Zero-range trimers of three identical ⁴He bosons

Three identical ⁴He bosons are at rest in the continuum, with orbital angular momentum L = 0. Units are such that ħ²/2m = 1. The ⁴He–⁴He pairs have zero-range s-wave forces, which act only while the third particle's wave number q is below Λ = 1. The scattering length is a = −20, −200, −3000, ∞, 5000, 300 or 10. Enclose the trimers' energies E = −B.

Bounds and ranges are rounded outwards (lower ends down, upper ends up), with λ rounded up. Percentage excesses and successive ratios come from the printed bounds.

Counting levels. Below the dimer threshold, the number of levels under −B equals the number of eigenvalues above 1 of the Skorniakov–Ter-Martirosian kernel K(q, q′) on 0 < q < Λ (Birman–Schwinger). With k = ħ²/2m, a pair ij and its spectator l have kinetic energy κp² + νq², where κ = kᵢ + kⱼ and ν = kₗ + kᵢkⱼ/κ, and d(q) is the pair's inverse scattering amplitude. Passing a particle k from a pair κ to a pair κ′ contributes w/(π sin φ) times the Legendre function Q₀(z) = artanh(1/z), where sin φ = k/√(κκ′) and w counts the exchanges:
⁴He–⁴He has κ = 2 and ν = 3/2, so d(q) = √((3/4)q² + (1/2)B) − 1/a;
w = 2 and sin φ ≈ 0.5000 give K ≈ 1.273 Q₀[(2q² + 2q′² + B)/(2qq′)]/√(d(q) d(q′)).
These decimals are rounded, and everything is calculated from the unrounded κ, ν and sin φ.

Scale invariance. At B = 1/a = 0 and without the cut-off, K multiplies q^(is − 1/2) by 2w sinh(φs)/[s sin 2φ cosh(πs/2)]. At s = 0 and φ ≈ 0.52360 this becomes 2wφ/sin 2φ, which is at most λ = 2.419. It falls to 1 at s₀ ∈ [1.00623, 1.00624], so when every a is infinite there is an Efimov tower, with energy ratios tending to exp(2π/s₀) ≈ 515. Since Q₀ is positive and falls as B grows, Schur's test rules out levels below −B if d(q) ≥ λq√(ν/κ) for all q < Λ. Take a = ∞. The worst q is Λ, so B ≤ κ(λΛ√(ν/κ) + 1/a)² − νΛ² ≤ 7.28.

Sharper tests. A trace of K² or K⁴ below 1 also excludes levels. For two-sided bounds, K is interpolated at n Gauss points on each of about 5 panels (more at shallower depths). Analyticity bounds the error in the Hilbert–Schmidt norm by a δ ∝ 3⁻ⁿ, and no eigenvalue moves by more. For the lowest level:
test | B ≥ | B ≤ | its excess over the best lower bound | time
Schur's test | – | 7.28 | 11397% | <0.01 s
tr K² < 1 | – | 0.0688 | 8.6% | 0.02 s
tr K⁴ < 1 | – | 0.063444 | 0.19% | 0.02 s
n = 7, δ ≈ 0.070 | 0.028 | 0.093 | 47% | 0.04 s
n = 10, δ ≈ 0.0026 | 0.0624 | 0.0643 | 1.5% | 0.05 s
n = 14, δ ≈ 3.2×10⁻⁵ | 0.063312 | 0.063336 | 0.020% | 0.05 s
n = 19, δ ≈ 1.3×10⁻⁷ | 0.06332343 | 0.06332368 | 0.00039% | 0.05 s
At that level K's largest eigenvalues in size are about 1.000, 0.200, 0.039, 0.008 and 0.002; all but the 1 are slack in the traces. As the depth below threshold shrinks, the three highest eigenvalues rise (uncertified; the trace runs over all, unrounded):
depth | first | second | third | tr K²
6 | 0.0557 | 0.00030 | 1.9×10⁻⁶ | 0.003098
0.6 | 0.4271 | 0.0282 | 0.00206 | 0.1832
0.06 | 1.012 | 0.2056 | 0.0410 | 1.069
0.006 | 1.448 | 0.5007 | 0.1594 | 2.375
0.0006 | 1.726 | 0.8068 | 0.3368 | 3.768
6×10⁻⁶ | 2.027 | 1.301 | 0.7395 | 6.583
6×10⁻⁸ | 2.171 | 1.628 | 1.098 | 9.399

The spectrum, with n = 19 (14 for the last column) and up to five levels. Depths are measured from the threshold.
a | threshold B | depths of the levels | any other is shallower than
−20 | 0 | [0.03129, 0.03130] | 2×10⁻¹¹
−200 | 0 | [0.05978, 0.05979]; [1.788×10⁻⁶, 1.789×10⁻⁶] | 2×10⁻¹¹
−3000 | 0 | [0.06308, 0.06309]; [0.0001097, 0.0001098] | 2×10⁻¹¹
∞ | 0 | [0.063323, 0.063324]; [0.00012042, 0.00012043]; [2.3380×10⁻⁷, 2.3382×10⁻⁷]; [4.5395×10⁻¹⁰, 4.5399×10⁻¹⁰] | 2×10⁻¹¹
5000 | 8.000×10⁻⁸ | [0.06346, 0.06347]; [0.0001269, 0.0001270]; [5.050×10⁻⁷, 5.051×10⁻⁷]; [5.554×10⁻¹¹, 5.560×10⁻¹¹] | 2×10⁻¹¹
300 | 2.222×10⁻⁵ | [0.06569, 0.06570]; [0.0002244, 0.0002245]; [5.554×10⁻⁷, 5.555×10⁻⁷] | 2×10⁻⁹
10 | 0.02000 | [0.1285, 0.1286]; [1.010×10⁻⁵, 1.012×10⁻⁵] | 2×10⁻⁶
At a = ∞ successive ratios lie in [525.8, 525.9], [515.0, 515.1] and [514.9, 515.1], against the limit of about 515. At a = −20, −200 and −3000 the trimer is Borromean, as no pair binds.